Raising a lower bound a few Pauli strings at a time: the π electrons of acrolein with its C2–H7 bond stretched to 1.75 Å, in a state of higher spin

Acrolein (C₃H₄O, SMILES C=CC=O, with its heavy atoms numbered from the left), with its C2–H7 bond stretched from 1.08 to 1.75 Å. Bond lengths in Å: C1–C2 1.33; C3–O 1.20. We keep 4 electrons in 4 localized RHF/6-31G* orbitals, and freeze the other 26. Filled in the mean field: 1 = π(C3–O), 2 = π(C1–C2). Empty: 3 = π*(C1–C2), 4 = π*(C3–O).

Here we take a higher spin than the mean field has, and keep the same orbitals and geometry.

With 3 up and 1 down electron there are 16 determinants, which fit in 4 qubits. Qubits 1 and 2 say which orbital has no up electron, as 00, 10, 01 or 11 for orbitals 1 to 4, and qubits 3 and 4 say which holds the down electron. In Pauli strings, with rounded coefficients in millihartree and without its constant or any very small terms, H is defined as this sum:
28 X1 + 32 Z1 + 11 X2 + 198 Z2 + 18 X3 − 16 Z3 − 11 X4 − 194 Z4 + 35 X1X2 − 66 X1Z2 − 52 Y1Y2 − 9 Z1X2 + 60 Z1Z2 + 5 X1X3 − 4 X1Z3 + 4 Z1X3 − 8 Z1Z3 + 2 X1X4 − 2 X1Z4 − 4 Z1Z4 − 2 X2X3 + 2 Z2X3 − 4 Z2Z3 − 11 X2X4 − 2 X2Z4 − 2 Z2X4 − 7 Z2Z4 + 15 X3X4 − 65 X3Z4 + 4 Y3Y4 + 15 Z3X4 − 43 Z3Z4 − 2 X1X2X3 − 10 X1X2Z3 − 6 X1X2X4 − 13 X1X2Z4 + 4 X1Z2X4 − 2 X1X3X4 − 19 X1Y3Y4 + 2 X1Z3Z4 − 19 Y1Y2X3 + 17 Y1Y2Z3 + 11 Y1Y2Z4 − 2 Z1X2Z3 − 2 Z1Z2X3 − 3 Z1Z2Z3 + 3 Z1X2X4 − 2 Z1X2Z4 − 37 Z1Z2X4 − 12 Z1Z2Z4 + 10 Z1X3X4 − 17 Z1Y3Y4 − 2 Z1Z3X4 − 3 Z1Z3Z4 + 6 X2X3X4 − 4 X2X3Z4 + 3 X2Z3X4 − 37 X2Z3Z4 + 13 Z2X3X4 − 11 Z2Y3Y4 − 2 Z2Z3X4 − 12 Z2Z3Z4 + 68 X1X2X3X4 + 3 X1X2X3Z4 − 5 X1X2Y3Y4 − 9 X1X2Z3X4 − 31 X1X2Z3Z4 + 3 X1Z2X3X4 + 3 X1Z2X3Z4 + 3 X1Z2Y3Y4 − 3 X1Z2Z3X4 + 13 X1Z2Z3Z4 − 5 Y1Y2X3X4 + 3 Y1Y2X3Z4 + 73 Y1Y2Y3Y4 + 3 Y1Y2Z3X4 + 11 Y1Y2Z3Z4 + 9 Z1X2X3X4 + 3 Z1X2X3Z4 − 3 Z1X2Y3Y4 − 4 Z1X2Z3X4 + 8 Z1X2Z3Z4 + 31 Z1Z2X3X4 − 13 Z1Z2X3Z4 − 11 Z1Z2Y3Y4 + 8 Z1Z2Z3X4 − 136 Z1Z2Z3Z4

E₀ is the lowest eigenvalue of this H. Its energy is linear in the moments, the expectation values of Pauli strings. As H is real, we can take the state to be real, so that strings with an odd number of Y's have moment zero. Minimizing ⟨H⟩ over all values of the moments that meet a chosen set of necessary conditions is a semidefinite program, and gives a lower bound (the moment or sum-of-squares hierarchy, or bootstrap).

The conditions that we impose are:
- Box bounds: every moment is within ±1.
- The square O†O has ⟨O†O⟩ ≥ 0 for every real combination O of the operators in a chosen basis, so that their moment matrix ⟨A†B⟩ is positive semidefinite. The basis can hold 1 and any string on one or two qubits, times i if it has an odd number of Y's. Products follow from X² = Y² = Z² = 1, XY = iZ, YZ = iX and ZX = iY. A moment enters the program when it first appears in H or in a condition, so a larger basis can bring new unknowns. So we test a candidate on the known part of its matrix, leaving out the operators whose products with it are new moments.

This H is small enough to diagonalize, so we do that first. To make a trial state, we take the main kets of the exact lowest state, and optimize and round their amplitudes. This trial state, which we don't normalize, gives an upper bound. Its kets give the qubits in order, with Z = 1 on 0 and Z = −1 on 1.
ψ = 50|1100⟩ − 24|0110⟩ + 17|1110⟩ − 16|0100⟩ − 9|0011⟩ + 5|1111⟩ − 4|0010⟩ + 4|1001⟩ − 3|1010⟩ + 3|0101⟩ + 2|0001⟩ − 2|1101⟩ − 2|0111⟩
Its energy is U ≈ −613.163. By the gap we mean U minus the lower bound, and by a gain or loss a rise or fall of the lower bound. We also use E₀ to judge our progress and decide when to stop.

We start with these operators in the basis:
Basis: 1, X1, iY1, Z1, X2, iY2, Z2, X3, iY3, Z3, X4, iY4, Z4
The bound is then −1313.

At each step we look for single operators or small groups that would rule out the current minimizer, and shortlist them, mainly by cheap estimates that use ψ. We try each candidate by solving again, and keep the one that raises the bound most per operator. Those that we show or work through are picked afterwards: the winner, and a sample that favours large gains and violations. Choices are made before rounding, and ties or very near ties are broken arbitrarily. Gains, losses and computed bounds follow from the rounded gaps, so a very small gain or loss shows as zero. Moments, matrix entries, weights and other diagnostics are each rounded from unrounded values, so they can disagree in the last digits, or show as zero when small. Numbers are computed in floating point unless they are called proved. Proved bounds are rounded outwards, and the windows between them come from the printed numbers. By the minimizer we mean the optimal moments, taken near their analytic centre if they aren't unique.

The dual solution is a certificate: it writes ⟨H⟩ as the bound plus nonnegative terms, such as weighted squares. A term's slack is its value in ψ, so the slacks add up to the gap and show where the bound, or ψ, falls short. In a tight certificate, an operator's square can therefore have a large weight only if the operator nearly annihilates ψ. A certificate's split into squares isn't unique, so squares that we quote in different places can come from different splits.

Step 1. The gap is 700. We try 51 candidates, and show 8.
Terms with most slack, taking at most one from each block: the square of Z2 + 0.69 Z1 − 0.68 X1 − 0.46 X2 + … with weight 43 has 55; 73(1 + ⟨Y1Y2Y3Y4⟩) has 50; 68(1 + ⟨X1X2X3X4⟩) has 50.
(a) The minimizer has ⟨X1X2Z3Z4⟩ = 1 (−0.03 in ψ; coefficient −31 in ⟨H⟩, counting every term with this moment), ⟨X1X2X3X4⟩ = −1 (−0.27 in ψ; coefficient 68 in ⟨H⟩) and ⟨Y3Y4⟩ = −0.04. For O = X1X2 + 0.7 X3X4 − 0.7 Z3Z4,
⟨O†O⟩ = 1.98 + 1.4⟨X1X2X3X4⟩ − 1.4⟨X1X2Z3Z4⟩ + 0.98⟨Y3Y4⟩ = 1.98 − 1.40 − 1.40 − 0.04 = −0.86, against 1.4 in ψ.
Adding X1X2, X3X4 and Z3Z4 would constrain ⟨X1X2X3X4⟩, ⟨X2Z3Z4⟩, ⟨X1X2Z3Z4⟩, ⟨Z2Z3Z4⟩ and 10 more, whose box-bound terms have slack 50 + 37 + 32 + 18 + 66 = 203. They gain 182, and separately they gain 29, 29 and 55.
(b) The minimizer has ⟨Z1Z3Z4⟩ = 1 (−0.65 in ψ), ⟨Z2⟩ = −0.97, ⟨Y1Y2⟩ = 0.23 and ⟨Z1Z2Z3Z4⟩ = 1. For O = Z3Z4 − 0.9 Z1Z2 − 0.8 Z1 − 0.5 X1X2,
⟨O†O⟩ = 2.7 − 1.8⟨Z1Z2Z3Z4⟩ − 1.6⟨Z1Z3Z4⟩ − ⟨X1X2Z3Z4⟩ + 1.44⟨Z2⟩ − 0.9⟨Y1Y2⟩ = 2.70 − 1.80 − 1.60 − 1.00 − 1.40 − 0.21 = −3.31, against 1.1 in ψ.
Adding X1X2, Z1Z2 and Z3Z4 would constrain ⟨Z1Z2Z3Z4⟩, ⟨X2Z3Z4⟩, ⟨Z1Z2X4⟩, ⟨X1X2Z3Z4⟩ and 10 more, whose box-bound terms have slack 41 + 37 + 37 + 32 + 64 = 211. They gain 271, and separately they gain 29, 53 and 55.
Gains from other candidates: X1Z2 → 4; Z1Z2 → 53; Z1Z2, X3X4 and Z3Z4 → 255; iZ1Y3 → 16; X2Z3 → 46; Z2X4 → 49.
We keep X1X2, Z1Z2 and Z3Z4.

Step 2. The gap is 429. We try 51 candidates, and show 8.
(a) The minimizer has ⟨Z1Z2X3X4⟩ = −1 (0.14 in ψ; coefficient 31 in ⟨H⟩), ⟨Z1X3X4⟩ = −1 (−0.13 in ψ; coefficient 10 in ⟨H⟩) and ⟨Z2⟩ = −0.99. For O = Z1 + Z1Z2 + X3X4,
⟨O†O⟩ = 3 + 2⟨Z2⟩ + 2⟨Z1X3X4⟩ + 2⟨Z1Z2X3X4⟩ = 3.00 − 1.98 − 2.00 − 2.00 = −2.98, against 1.1 in ψ.
Adding X3X4 would constrain ⟨X1X2X3X4⟩, ⟨Z1Z2X3X4⟩, ⟨Z2X3X4⟩, ⟨Z1X3X4⟩ and 2 more, whose box-bound terms have slack 50 + 35 + 12 + 9 + 9 = 115. It gains 91.
(b) The minimizer has ⟨Z1Z2Y3Y4⟩ = 1 (−0.09 in ψ; coefficient −11 in ⟨H⟩) and ⟨Z1Y3Y4⟩ = 1 (0.10 in ψ; coefficient −17 in ⟨H⟩). For O = Z1 + Z1Z2 − Y3Y4,
⟨O†O⟩ = 3 + 2⟨Z2⟩ − 2⟨Z1Y3Y4⟩ − 2⟨Z1Z2Y3Y4⟩ = 3.00 − 1.98 − 2.00 − 2.00 = −2.98, against 1.1 in ψ.
Adding Y3Y4 would bring in the new moment ⟨X2Y3Y4⟩, and constrain ⟨X1Y3Y4⟩, ⟨Z1Y3Y4⟩, ⟨Z1Z2Y3Y4⟩, ⟨Z2Y3Y4⟩ and ⟨X1X2Y3Y4⟩, whose box-bound terms have slack 16 + 15 + 12 + 9 + 4 = 56. It gains 49.
Gains from other candidates: Y1Y2 → 47; Y1Y2, Z1X4 and X3Z4 → 86; iX1Y3 → 19; Z1X3 → 9; X2X3 → 11; X2Z4 → 6.
We keep X3X4.

Step 3. The gap is 338. We try 50 candidates, and show 7.
Terms with most slack: 73(1 + ⟨Y1Y2Y3Y4⟩) has 50; the square of X1X2 + 0.86 X3X4 + 0.66 Z1Z2 + 0.53 + … with weight 37 has 30.
(a) The minimizer has ⟨Z1Z2Y3Y4⟩ = 1 (−0.09 in ψ; coefficient −11 in ⟨H⟩), ⟨Z1Y3Y4⟩ = 1 (0.10 in ψ; coefficient −17 in ⟨H⟩) and ⟨Z2⟩ = −0.99. For O = Z1 + Z1Z2 − Y3Y4,
⟨O†O⟩ = 3 + 2⟨Z2⟩ − 2⟨Z1Y3Y4⟩ − 2⟨Z1Z2Y3Y4⟩ = 3.00 − 1.98 − 2.00 − 2.00 = −2.98, against 1.1 in ψ.
Adding Y3Y4 would bring in the new moment ⟨X2Y3Y4⟩, and constrain ⟨X1Y3Y4⟩, ⟨Z1Y3Y4⟩, ⟨Z1Z2Y3Y4⟩, ⟨Z2Y3Y4⟩ and ⟨X1X2Y3Y4⟩, whose box-bound terms have slack 16 + 15 + 12 + 9 + 4 = 56. It gains 50.
(b) The minimizer has ⟨Y1Y2Z4⟩ = −1 (0.04 in ψ; coefficient 11 in ⟨H⟩), ⟨Y1Y2X3⟩ = 1 (0.11 in ψ; coefficient −19 in ⟨H⟩) and ⟨X3Z4⟩ = 0.38. For O = Y1Y2 − 0.8 X3 + 0.8 Z4,
⟨O†O⟩ = 2.28 − 1.6⟨Y1Y2X3⟩ + 1.6⟨Y1Y2Z4⟩ − 1.28⟨X3Z4⟩ = 2.28 − 1.60 − 1.60 − 0.49 = −1.41, against 1.3 in ψ.
Adding Y1Y2 would bring in the new moment ⟨Y1Y2X4⟩, and constrain ⟨Y1Y2X3⟩, ⟨Y1Y2Z3⟩, ⟨Y1Y2Z4⟩, ⟨Y1Y2Z3Z4⟩ and ⟨Y1Y2X3X4⟩, whose box-bound terms have slack 17 + 15 + 11 + 10 + 4 = 57. It gains 50.
Gains from other candidates: Z1X2 → 26; iY1X4 → 7; iZ1Y4 → 14; X2Z3 → 5; X2Z4 → 6.
We keep Y3Y4.

Step 4. The gap is 287.5. We try 50 candidates, and show 8.
(a) The minimizer has ⟨Z1X2Z3⟩ = 1 (−0.08 in ψ; coefficient −2 in ⟨H⟩), ⟨Z1X2Z3Z4⟩ = −1 (−0.08 in ψ; coefficient 8 in ⟨H⟩) and ⟨Z4⟩ = 0.99. For O = Z3 − Z1X2 − Z3Z4,
⟨O†O⟩ = 3 − 2⟨Z1X2Z3⟩ − 2⟨Z4⟩ + 2⟨Z1X2Z3Z4⟩ = 3.00 − 2.00 − 1.98 − 2.00 = −2.98, against 1.2 in ψ.
Adding Z1X2 would bring in the new moment ⟨Z1X2X3⟩, and constrain ⟨Z1X2X3X4⟩, ⟨Z1X2Z3Z4⟩, ⟨Z1X2Y3Y4⟩, ⟨Z1X2X4⟩ and 2 more, whose box-bound terms have slack 9 + 7 + 3 + 3 + 4 = 26. It gains 26.5.
(b) The minimizer has ⟨Y1Y2Z4⟩ = −1 (0.04 in ψ; coefficient 11 in ⟨H⟩), ⟨Y1Y2X3⟩ = 1 (0.11 in ψ; coefficient −19 in ⟨H⟩) and ⟨X3Z4⟩ = 0.43. For O = Y1Y2 − 0.8 X3 + 0.8 Z4,
⟨O†O⟩ = 2.28 − 1.6⟨Y1Y2X3⟩ + 1.6⟨Y1Y2Z4⟩ − 1.28⟨X3Z4⟩ = 2.28 − 1.60 − 1.60 − 0.55 = −1.47, against 1.3 in ψ.
Adding Y1Y2 would bring in the new moment ⟨Y1Y2X4⟩, and constrain ⟨Y1Y2Y3Y4⟩, ⟨Y1Y2X3⟩, ⟨Y1Y2Z3⟩, ⟨Y1Y2Z4⟩ and 2 more, whose box-bound terms have slack 50 + 17 + 15 + 11 + 15 = 108. It gains 63.1.
Gains from other candidates: X1Z2 → 23.4; Z1Z3 and X2Z4 → 21.4; X1Z4 → 7.5; iZ1Y4 → 2.0; iZ2Y4 → 2.0; X3Z4 → 19.3.
We keep Y1Y2. The new certificate has Y1Y2 in the square of Y3Y4 + 0.93 Y1Y2 − 0.26 X3 − 0.46 + …, with weight 39, and its cross terms with Y1Y2 supply all of the coefficient −19 of ⟨Y1Y2X3⟩ in ⟨H⟩.

Step 5. The gap is 224.4. We try 50 candidates, and show 10.
(a) The minimizer has ⟨Y1Y2X3X4⟩ = 0.85 (0.16 in ψ; coefficient −5 in ⟨H⟩), ⟨Y1Y2Y3Y4⟩ = −0.97 (−0.32 in ψ; coefficient 73 in ⟨H⟩), ⟨Z3⟩ = 0.88 (0.47 in ψ), ⟨Z4⟩ = 0.99 and ⟨Z3Z4⟩ = 0.89. For O = Y1Y2 − iX3Y4 − 0.8 X3X4 + 0.8 Y3Y4,
⟨O†O⟩ = 3.28 − 1.6⟨Y1Y2X3X4⟩ + 1.6⟨Y1Y2Y3Y4⟩ − 1.6⟨Z4⟩ − 1.6⟨Z3⟩ + 1.28⟨Z3Z4⟩ = 3.28 − 1.36 − 1.55 − 1.58 − 1.41 + 1.14 = −1.48, against 0.94 in ψ.
Adding iX3Y4 would bring in the new moments ⟨Y1X3Y4⟩ and ⟨Y2X3Y4⟩. It gains 53.1.
(b) For O = Y3Y4 + 0.7 Y1Y2 − 0.7 iY3X4,
⟨O†O⟩ = 1.98 + 1.4⟨Y1Y2Y3Y4⟩ − 1.4⟨Z4⟩ = 1.98 − 1.36 − 1.39 = −0.77, against 0.24 in ψ.
Adding iY3X4 would bring in the new moments ⟨Y1Y3X4⟩ and ⟨Y2Y3X4⟩. It gains 63.5.
Gains from other candidates: X1Z2 → 27.4; iY1X2 → 62.1; Z1X2 → 31.4; X1Z3 and Z2Z4 → 23.3; iY1Z4 → 4.0; Z1Z4 → 7.2; iY2Z4 → 3.7; Z2X4 → 6.9.
We keep iY3X4. To see why iY3X4 and Y3Y4 go together, note that iY3X4|1100⟩ = Y3Y4|1100⟩. So this ket of ψ is annihilated by iY3X4 − Y3Y4. Its square averages to 0.15 in ψ, against 1.0 for iY3X4 alone. The new certificate has iY3X4 in the square of Y3Y4 − 0.96 iY3X4 + 0.54 Y1Y2 + 0.31 Z3 + …, with weight 62.

Step 6. The gap is 160.9. We try 50 candidates, and show 7.
Terms with most slack: the square of X1X2 + 0.97 X3X4 + 0.92 Z1Z2 + 0.9 iY3X4 + … with weight 29 has 26; 13(1 + ⟨X1Z2Z3Z4⟩) has 16; 13(1 − ⟨Z1Z2X3Z4⟩) has 10.
(a) The minimizer has ⟨X1Z2X3Z4⟩ = −1 (0.81 in ψ; coefficient 3 in ⟨H⟩), ⟨X1Z2Z3X4⟩ = 1 (−0.19 in ψ; coefficient −3 in ⟨H⟩), ⟨X2X3Z4⟩ = 1 (−0.04 in ψ; coefficient −4 in ⟨H⟩), ⟨Y3Y4⟩ = −0.14 and ⟨X2Z3X4⟩ = −1. For O = X2 − X1Z2 − X3Z4 + Z3X4,
⟨O†O⟩ = 4 − 2⟨X2X3Z4⟩ + 2⟨X2Z3X4⟩ + 2⟨X1Z2X3Z4⟩ − 2⟨X1Z2Z3X4⟩ − 2⟨Y3Y4⟩ = 4.00 − 2.00 − 2.00 − 2.00 − 2.00 + 0.28 = −3.72, against 6.5 in ψ.
Adding X1Z2, X3Z4 and Z3X4 would bring in 7 new moments, and constrain ⟨X1Z2Z3Z4⟩, ⟨Z1Z2X3Z4⟩, ⟨X1X2Z3X4⟩, ⟨Z1Z2Z3X4⟩ and 12 more, whose box-bound terms have slack 16 + 10 + 8 + 7 + 38 = 79. They gain 77.6, and separately they gain 23.4, 23.0 and 22.6.
(b) The minimizer has ⟨X1X2X3X4⟩ = −0.69 (−0.27 in ψ; coefficient 68 in ⟨H⟩) and ⟨Z2⟩ = −0.98. For O = X1X2 − 0.8 iX1Y2 + 0.6 X3X4,
⟨O†O⟩ = 2 + 1.6⟨Z2⟩ + 1.2⟨X1X2X3X4⟩ = 2.00 − 1.57 − 0.83 = −0.40, against 0.18 in ψ.
Adding iX1Y2 would bring in the new moments ⟨X1Y2Y3⟩, ⟨X1Y2Y4⟩ and ⟨X1Y2Y3X4⟩. It gains 26.7.
Gains from other candidates: X1Z2 → 23.4; Z1X2 → 26.7; iZ1Y4 → 2.0; iY2Z4 → 2.0; Z3X4 → 22.6.
We keep iX1Y2. Note that iX1Y2|1100⟩ = X1X2|1100⟩. So this ket of ψ is annihilated by iX1Y2 − X1X2. Its square averages to 0.13 in ψ, against 1.0 for iX1Y2 alone. The new certificate has iX1Y2 in the square of X1X2 − 0.89 iX1Y2 + 0.49 Z1Z2 + 0.38 X3X4 + …, with weight 83.

Step 7. The gap is 134.2. We try 50 candidates, and show 13.
(a) The minimizer has ⟨Z1X2Z3⟩ = 1 (−0.08 in ψ; coefficient −2 in ⟨H⟩) and ⟨Z2⟩ = −0.93. For O = Z1Z2 + 0.7 Z1 − 0.7 iY2Z3,
⟨O†O⟩ = 1.98 + 1.4⟨Z2⟩ − 1.4⟨Z1X2Z3⟩ = 1.98 − 1.30 − 1.40 = −0.72, against 0.78 in ψ.
Adding iY2Z3 would bring in the new moments ⟨X1Z2Z3⟩, ⟨Y2X3Y4⟩ and ⟨Y2Z3Y4⟩, and constrain ⟨Z1X2Z3⟩, whose box-bound term has slack 2. It gains 2.7.
(b) The minimizer has ⟨Z1X2Z3X4⟩ = 1 (−0.25 in ψ; coefficient −4 in ⟨H⟩), ⟨X1Z2Z3X4⟩ = 1 (−0.19 in ψ; coefficient −3 in ⟨H⟩), ⟨Z1X2X4⟩ = −1 (0.00 in ψ; coefficient 3 in ⟨H⟩), ⟨Z3⟩ = 0.48, ⟨Y1Y2⟩ = 0.12 and ⟨X1Z2X4⟩ = −1. For O = X4 − Z3X4 + 0.9 X1Z2 + 0.9 Z1X2,
⟨O†O⟩ = 3.62 − 2⟨Z3⟩ + 1.8⟨X1Z2X4⟩ + 1.8⟨Z1X2X4⟩ − 1.8⟨X1Z2Z3X4⟩ − 1.8⟨Z1X2Z3X4⟩ + 1.62⟨Y1Y2⟩ = 3.62 (diagonal) − 7.97 (cross terms) = −4.35, against 3.6 in ψ.
Adding X1Z2, Z1X2 and Z3X4 would bring in 5 new moments, and constrain ⟨X1Z2Z3Z4⟩, ⟨Z1X2X3X4⟩, ⟨X1X2Z3X4⟩, ⟨Z1Z2Z3X4⟩ and 14 more, whose box-bound terms have slack 16 + 9 + 8 + 7 + 45 = 85. They gain 84.5, and separately they gain 25.3, 27.3 and 25.4.
Gains from other candidates: X1Z2 → 25.3; X1Z2, X3Z4 and Z3X4 → 82.2; X1Z2 and Z3X4 → 53.5; Z1X2 → 27.3; Z1Z3 → 6.5; X1X4 → 4.2; iZ2Y3 → 2.0; iY2Z4 → 2.0; Z2X4 → 6.4; iY3Z4 → 2.1; Z3X4 → 25.4.
We keep X1Z2, Z1X2 and Z3X4. The new certificate has X1Z2 in the square of Z1Z2 − 0.84 Z3Z4 − 0.6 iY1 − 0.24 X1Z2 + …, with weight 32, and its cross terms with X1Z2 supply all of the coefficient 13 of ⟨X1Z2Z3Z4⟩ in ⟨H⟩.

In tables, O combines the new operators, and perhaps some already in the basis, so that its square has a negative average at the minimizer.

Step 8. The gap is 49.7. We try 48 candidates, and show 8.
The off-diagonal moments that lower the minimizer's energy most, relative to ψ, are ⟨Z1Z2X3Z4⟩ = 1 (0.26 in ψ; coefficient −13 in ⟨H⟩), ⟨Y1Y2Y3Y4⟩ = −0.42 (−0.32 in ψ; coefficient 73 in ⟨H⟩), ⟨Y1Y2X3⟩ = 0.42 (0.11 in ψ; coefficient −19 in ⟨H⟩) and ⟨X1Z2X3Z4⟩ = −1 (0.81 in ψ; coefficient 3 in ⟨H⟩).
add | O | ⟨O†O⟩ | in ψ | gain
iY1Z2 | Z1Z2 + 0.8 iY1Z2 − 0.8 Z3Z4 + 0.3 X1 − 0.3 Y1Y2 + 0.2 | −0.050 | 0.15 | 0.9
iZ1Y2 | iZ1Y2 − 0.9 Z1X2 + 0.5 X3 − 0.4 Z3 − 0.4 Y1Y2 | −0.31 | 0.46 | 3.3
Y1Y4 | Z3X4 + 0.9 Y1Y2 − 0.9 Z1X2 − 0.9 Y3Y4 − 0.7 Y1Y4 − 0.4 X3X4 | −0.11 | 0.82 | 0.5
X2Z3 | Z1 + 0.9 Z1Z2 + 0.4 X2Z3 + 0.3 Z1X2 − 0.2 X2 − 0.2 X3 | −0.083 | 0.20 | 1.9
X2Z4 | X2Z4 − 0.8 X3 − 0.7 X2 | −0.87 | 0.84 | 4.3
Z2Z4 | Z2 − Z4 − Z2Z4 + 0.1 Z3Z4 + 0.9 | −0.19 | 0.43 | 0.4
X3Z4 | X3Z4 − 0.7 X3 + 0.7 Z1X2 + 0.6 X1Z2 | −2.2 | 1.6 | 32.0
iY3Z4 | iY3 + Z3 − iY3Z4 − Z3Z4 | −0.35 | 0.16 | 2.7
We keep X3Z4. Note that X3Z4|1100⟩ = X3|1100⟩. So this ket of ψ is annihilated by X3Z4 − X3. Its square averages to 0.15 in ψ, against 1.0 for X3Z4 alone. The new certificate has X3Z4 in the square of Z3Z4 + 0.9 iY4 + 0.86 X3Z4 − 0.81 X3 − 0.69 Z1Z2 + …, with weight 11, and its cross terms with X3Z4 supply all of the coefficient −13 of ⟨Z1Z2X3Z4⟩ in ⟨H⟩.

If a square averages to −v at the minimizer, forcing it up to zero should raise the bound by about kv²/2, where k is its stiffness. A new operator often gains more than that, since it allows other squares too. One extra solve gives the stiffness of every square: 1/k = gᵀ(∇²Φ)⁻¹g, where g is the gradient of that average with respect to the independent moments, and Φ = −μ Σ log det is the interior-point solver's barrier, summed over the blocks and scalar inequalities, at the central path's point with μ = gap/200. These estimates can be a poor guide, so we leave them out at steps where box bounds account for much of the gap.

Step 9. The gap is 17.70. We try 47 candidates, and show 6.
The minimizer has ⟨Y1Y2X3⟩ = 0.31 (0.11 in ψ; coefficient −19 in ⟨H⟩), ⟨Y1Y2Y3Y4⟩ = −0.44 (−0.32 in ψ; coefficient 73 in ⟨H⟩) and ⟨Z2⟩ = −0.93. For O = Y1Y2 + 0.9 iY1X2 + 0.4 Y3Y4 − 0.3 X3,
⟨O†O⟩ = 2.06 + 1.8⟨Z2⟩ + 0.8⟨Y1Y2Y3Y4⟩ − 0.6⟨Y1Y2X3⟩ = 2.060 − 1.674 − 0.352 − 0.186 = −0.152, against 0.060 in ψ.
Adding iY1X2 would bring in the new moments ⟨Y1X2Y3⟩, ⟨Y1X2Y4⟩ and ⟨Y1X2Y3X4⟩, and give the enlarged matrix the lowest eigenvalue −0.16, whose eigenvector's square has stiffness 300, which suggests a gain of 3.8. It gains 4.66.
Gains from other candidates: X1Z3 → 2.37; X1X4 → 0.36; Z2Z3 → 1.97; iY2X4 → 0.28; iZ3Y4 → 0.64.
We keep iY1X2. Note that iY1X2|1100⟩ = −Y1Y2|1100⟩. So this ket of ψ is annihilated by iY1X2 + Y1Y2. Its square averages to 0.13 in ψ, against 1.0 for iY1X2 alone. The new certificate has iY1X2 in the square of iY1X2 + 0.97 Y1Y2 + 0.44 Y3Y4 + 0.2 Z1X2 + …, with weight 27, and its cross terms with iY1X2 supply 11 of the coefficient 28 of ⟨X1⟩ in ⟨H⟩.

Step 10. The gap is 13.04. We try 46 candidates, and show 9.
Terms with most slack: the square of X1X2 + 0.75 Z1Z2 − 0.72 iX1Y2 + 0.68 iY3X4 + … with weight 43 has 6.0.
Off the diagonal, the energy is lowered most by ⟨X1X2X3X4⟩ = −0.39 (−0.27 in ψ; coefficient 68 in ⟨H⟩), ⟨Y1Y2Y3Y4⟩ = −0.37 (−0.32 in ψ; coefficient 73 in ⟨H⟩) and ⟨X2Z3Z4⟩ = 0.04 (−0.01 in ψ; coefficient −37 in ⟨H⟩).
add | lowest eigenvector of the enlarged matrix | eigenvalue −v | eigenvector's square in ψ | k | kv²/2 | gain
X1X3 | 0.5 iY3 + 0.4 X1X3 − 0.3 iY3X4 + 0.3 + … | −0.11 | 0.058 | 33 | 0.20 | 0.46
iX1Y3 | 0.5 iX1Y3 + 0.4 iY3 − 0.4 Z1 + 0.3 Z3 + … | −0.21 | 0.078 | 63 | 1.4 | 1.24
X1Z3 | 0.5 X1Z3 + 0.4 Z3Z4 − 0.3 X1 − 0.3 Z1Z2 + … | −0.24 | 0.038 | 37 | 1.1 | 2.28
iZ1Y3 | 0.5 X1 + 0.5 iZ1Y3 − 0.3 X3Z4 + 0.2 Z4 + … | −0.20 | 0.082 | 43 | 0.86 | 1.19
Z1Z4 | 0.5 Z1Z4 + 0.4 Z3 − 0.4 Z1 − 0.4 Z3Z4 + … | −0.16 | 0.10 | 120 | 1.5 | 1.16
X2X3 | 0.5 Y3Y4 − 0.4 Z3X4 − 0.3 X2X3 + 0.3 Z1X2 + … | −0.054 | 0.10 | 68 | 0.10 | 0.43
Z2X3 | 0.5 Z2X3 + 0.4 X3 − 0.4 Z1Z2 − 0.3 Z1 + … | −0.10 | 0.071 | 32 | 0.16 | 0.49
iX3Y4 | 0.6 X3X4 + 0.5 iX3Y4 + 0.3 iY4 + 0.3 X4 + … | −0.12 | 0.045 | 430 | 3.1 | 4.41
iZ3Y4 | 0.6 Z3X4 + 0.5 iZ3Y4 + 0.3 Y1Y2 − 0.3 Z1X2 + … | −0.12 | 0.16 | 48 | 0.35 | 0.70
We keep iX3Y4. Note that iX3Y4|1100⟩ = −X3X4|1100⟩. So this ket of ψ is annihilated by iX3Y4 + X3X4. Its square averages to 0.15 in ψ, against 1.0 for iX3Y4 alone. The new certificate has iX3Y4 in the square of X3X4 + 0.93 iX3Y4 + 0.41 X1X2 + 0.28 iY4 + …, with weight 36, and its cross terms with iX3Y4 supply all of the coefficient 18 of ⟨X3⟩ in ⟨H⟩.

With 14 operators added, the bound is −621.79 and the gap is 8.63. We stop here to keep the program small.

Putting every allowed operator into the basis would leave a gap of 0.377.

To see which of the first 9 choices still matter, we take each out of the final basis in turn:
operators | gain when added | loss if removed now
X1X2, Z1Z2, Z3Z4 | 271 | 439
X3X4 | 91 | 134.9
Y3Y4 | 50 | 121.7
Y1Y2 | 63.1 | 123.4
iY3X4 | 63.5 | 8.01
iX1Y2 | 26.7 | 3.64
X1Z2, Z1X2, Z3X4 | 84.5 | 95.1
X3Z4 | 32.0 | 29.9
iY1X2 | 4.66 | 5.68

A cheaper search takes the candidate with the highest score per operator at each step, without trying the others. Let −v be the lowest eigenvalue that the candidate's block would have at the minimizer, and s the average in ψ of that eigenvector's square. From the same start, each score picks up to 13 operators, and stops sooner if it finds no candidate that fits. These are its picks, and the gap after each:
By the violation v: Z3Z4 → 645; Z1Z2 → 503; X1X2 → 429; X3X4 → 338; Z1X2 → 312; Y3Y4 → 261.0; Z3X4 → 236.9; X1Z2 → 210.9; Y1Y2 → 136.1; X3Z4 → 108.1; iY3X4 → 49.0; iY1Z3 → 43.6; iX1Y2 → 16.32.
By the relative violation v/(v + s): Z2Z4 → 667; X2Z4 → 615; Z1Z2 → 578; Z3Z4 → 480; iY1Z4 → 466; X3Z4 → 454; Z2X4 → 435; iZ2Y4 → 425; iY1Z3 → 405; iZ1Y3 → 377; iX1Y3 → 358; Z1Z3 → 337; X1Z2 → 314.
By their product v²/(v + s): Z1Z2 → 647; Z3Z4 → 503; X1X2 → 429; X3X4 → 338; Y3Y4 → 287.5; Z1X2 → 261.0; X1Z2 → 238.2; Z3X4 → 210.9; Y1Y2 → 136.1; X3Z4 → 108.1; iY3X4 → 49.0; iY1Z3 → 43.6; iX1Y2 → 16.32.
The search above left 13.04 after 13 operators.

The sum-of-squares certificate for the conditions that we chose, rounded to rational numbers and verified in exact arithmetic, proves E₀ ≥ −621.80. These are some of its main squares:
weight | operator | slack
75 | Z1Z2 − 0.9 Z3Z4 − 0.5 iY1 + 0.37 + … | 3.0
54 | Y3Y4 − 0.85 iY3X4 + 0.66 Y1Y2 + 0.32 iY1X2 + … | 1.4
43 | X1X2 − 0.8 iX1Y2 + 0.68 X3X4 + 0.27 iX3Y4 + … | 1.3
35 | iY1X2 + 0.82 Y1Y2 + 0.41 iY3X4 + 0.17 Z1X2 + … | 0.3
27 | iX3Y4 + 0.89 X3X4 + 0.39 iX1Y2 + 0.32 X4 + … | 0.6
10 | iY3 + 0.72 iY1 − 0.66 iY4 − 0.49 X4 + … | 0.7

With the trial state, we have proved −621.80 ≤ E₀ ≤ −613.16, a window of 8.64. Our earlier diagonalization gave E₀ ≈ −613.54, so the lower bound is off by 8.26 and the upper by 0.38.